Density-matrix conditions for a C₁₂H₁₂ non-Kekulé diradical with one square in the Hubbard model

The molecule is C₁₂H₁₂, with the SMILES [CH2]C(=C)C=C([CH2])C1=CC(C=C)=C1. Its 12 carbons, numbered in that order, have one π orbital each, and the 12 bonds are 1–2–3, 4–5–6, 7–8–9–10–11, 2–4, 5–7, 7–12 and 9–12. The Hamiltonian is H = −t Σ hᵢⱼ + U Σ nᵢ↑nᵢ↓, where hᵢⱼ = Σσ (c†ᵢσ cⱼσ + h.c.) hops along a bond. Here t = 1 and U = 3, so energies are in units of t.

We bound E₀, the lowest energy of this finite lattice model with 12 π electrons and any spin, by minimizing ⟨H⟩ under conditions that every two-electron density matrix obeys. The dual solutions are verified in interval arithmetic.

Bounds are rounded outwards (lower ones down, upper ones up, after a tiny safety margin that can shift even round values). Gaps, gains and their percentages come from the printed numbers.

The Hückel levels are ±2.348, ±1.890, ±1.414, ±0.956 and 0 (four times), so 12 free electrons leave an open shell, with four in the four orbitals at 0. The best determinant found, with Sᶻ = 1, gives E₀ ≤ −6.725 and a Lanczos vector of spin 1 over 853,776 determinants gives E₀ ≤ −7.529, a correlation energy of 0.804.

Averaged over spin rotations and the four permutations of the atoms that preserve H, the one- and two-electron density matrices have 2967 distinct entries, which fix ⟨H⟩ and are tied by ⟨Σnᵢ⟩ = 12 and ⟨c†c(Σnᵢ − 12)⟩ = 0. Condition D asks for ⟨A†A⟩ ≥ 0 for every combination A of products cc, which gives blocks of 78 singlet and 66 triplet pairs. Alone, it lets all 66 electron pairs take the ground state of two electrons with the one-body terms divided by 11. That energy is at least −0.3895 for a singlet and −0.3853 for a triplet, so E₀ ≥ 66×(−0.3895) = −25.7070. This puts 9.59 electrons in one orbital.

Q does the same for c†c†, and G for c†c less a constant, with 144 charge and 144 spin operators. T1 and T2 ask for ⟨A†A + AA†⟩ ≥ 0 with A made of ccc or of c†cc, in which three-electron terms cancel. Here their terms lie on at most two atoms or on one of the 16 connected triples. Symmetry splits the blocks further.

conditions | largest block | seconds | E₀ ≥ | gap/correlation energy
DQ | 57 | 17 | −9.903 | 295%
DG | 102 | 26 | −7.970 | 55%
DQG | 102 | 33 | −7.908 | 47%
DQG + T1 | 113 | 36 | −7.773 | 30%
DQG + T2 terms within a bond | 102 | 29 | −7.908 | 47%
DQG + T2 terms on any two atoms | 286 | 47 | −7.774 | 30%
DQG + T1 + T2 | 349 | 74 | −7.692 | 20%

The optima found violate the missing conditions by these lowest eigenvalues, for A with a unit vector of coefficients over distinct products of spin orbitals.

optimum | Q (singlet, triplet) | G (charge, spin) | T1 (spin ½, 3/2) | T2 (spin ½, 3/2)
D | −4.8, −4.8 | −21, −48 | −3.7, −2.5 | −23, −22
DQ | imposed | −0.66, −0.45 | −0.12, −0.048 | −0.62, −0.57
DG | −0.065, −0.0082 | imposed | −0.062, −0.025 | −0.086, −0.029
DQG | imposed | imposed | −0.016, −0.023 | −0.033, −0.029
DQG + T1 | imposed | imposed | imposed | −0.040, −0.018

A most violated T2 operator at the DQG optimum has 0.4%, 98.7% and 0.9% of its weight on one, two and three atoms. Of the 0.216 that T1 and T2 gain together, T1 alone brings 63% and T2 within bonds 0%. Taking one block out of DQG lowers its unrounded bound by 0.336 for G's spin block, 0.141 for G's charge block, 0.061 for D's singlets and 0.061 for Q's singlets, and by under 0.001 for D's triplets or Q's triplets. Some of the uncertified optimal moments compare with the symmetry-averaged trial state's as follows.

moment | DQ | DQG | all five | trial state
⟨n₁↑n₁↓⟩ | 0.039 | 0.065 | 0.069 | 0.072
⟨n₂↑n₂↓⟩ | 0.074 | 0.144 | 0.151 | 0.153
⟨n₄↑n₄↓⟩ | 0.048 | 0.093 | 0.107 | 0.112
⟨n₅↑n₅↓⟩ | 0.073 | 0.142 | 0.150 | 0.153
⟨n₆↑n₆↓⟩ | 0.046 | 0.072 | 0.076 | 0.083
⟨h₁₂⟩ | 1.109 | 1.032 | 1.028 | 1.041
⟨h₂₄⟩ | 0.834 | 0.908 | 0.912 | 0.883
⟨h₄₅⟩ | 0.982 | 0.958 | 0.981 | 0.948
⟨h₅₆⟩ | 1.242 | 1.114 | 1.111 | 1.157
⟨h₅₇⟩ | 0.735 | 0.840 | 0.835 | 0.782
⟨S₁·S₂⟩ | −0.727 | −0.311 | −0.287 | −0.281
⟨S₂·S₄⟩ | −0.431 | −0.219 | −0.204 | −0.191
⟨S₄·S₅⟩ | −0.575 | −0.232 | −0.236 | −0.218
⟨S₅·S₆⟩ | −0.832 | −0.348 | −0.323 | −0.332
natural occupation 5 | 1.000 | 1.000 | 1.000 | 1.000
natural occupation 6 | 1.000 | 1.000 | 1.000 | 1.000
natural occupation 7 | 1.000 | 1.000 | 1.000 | 1.000
natural occupation 8 | 1.000 | 1.000 | 0.999 | 1.000

As U varies, the first three rungs give these lower bounds.

U | best determinant | trial spin | E₀ ≤ | DQ | DG | DQG | last gap/correlation energy
−4 | −29.092 | 0 | −30.366 | −264.001 | −30.961 | −30.841 | 37%
1 | −10.762 | 1 | −10.910 | −11.601 | −11.013 | −10.996 | 58%
2 | −8.528 | 1 | −9.024 | −10.630 | −9.308 | −9.265 | 49%
4 | −5.420 | 1 | −6.366 | −9.318 | −6.914 | −6.844 | 51%
8 | −2.923 | 1 | −3.757 | −7.703 | −4.398 | −4.343 | 70%
16 | −1.490 | 1 | −1.989 | −5.909 | −2.484 | −2.463 | 95%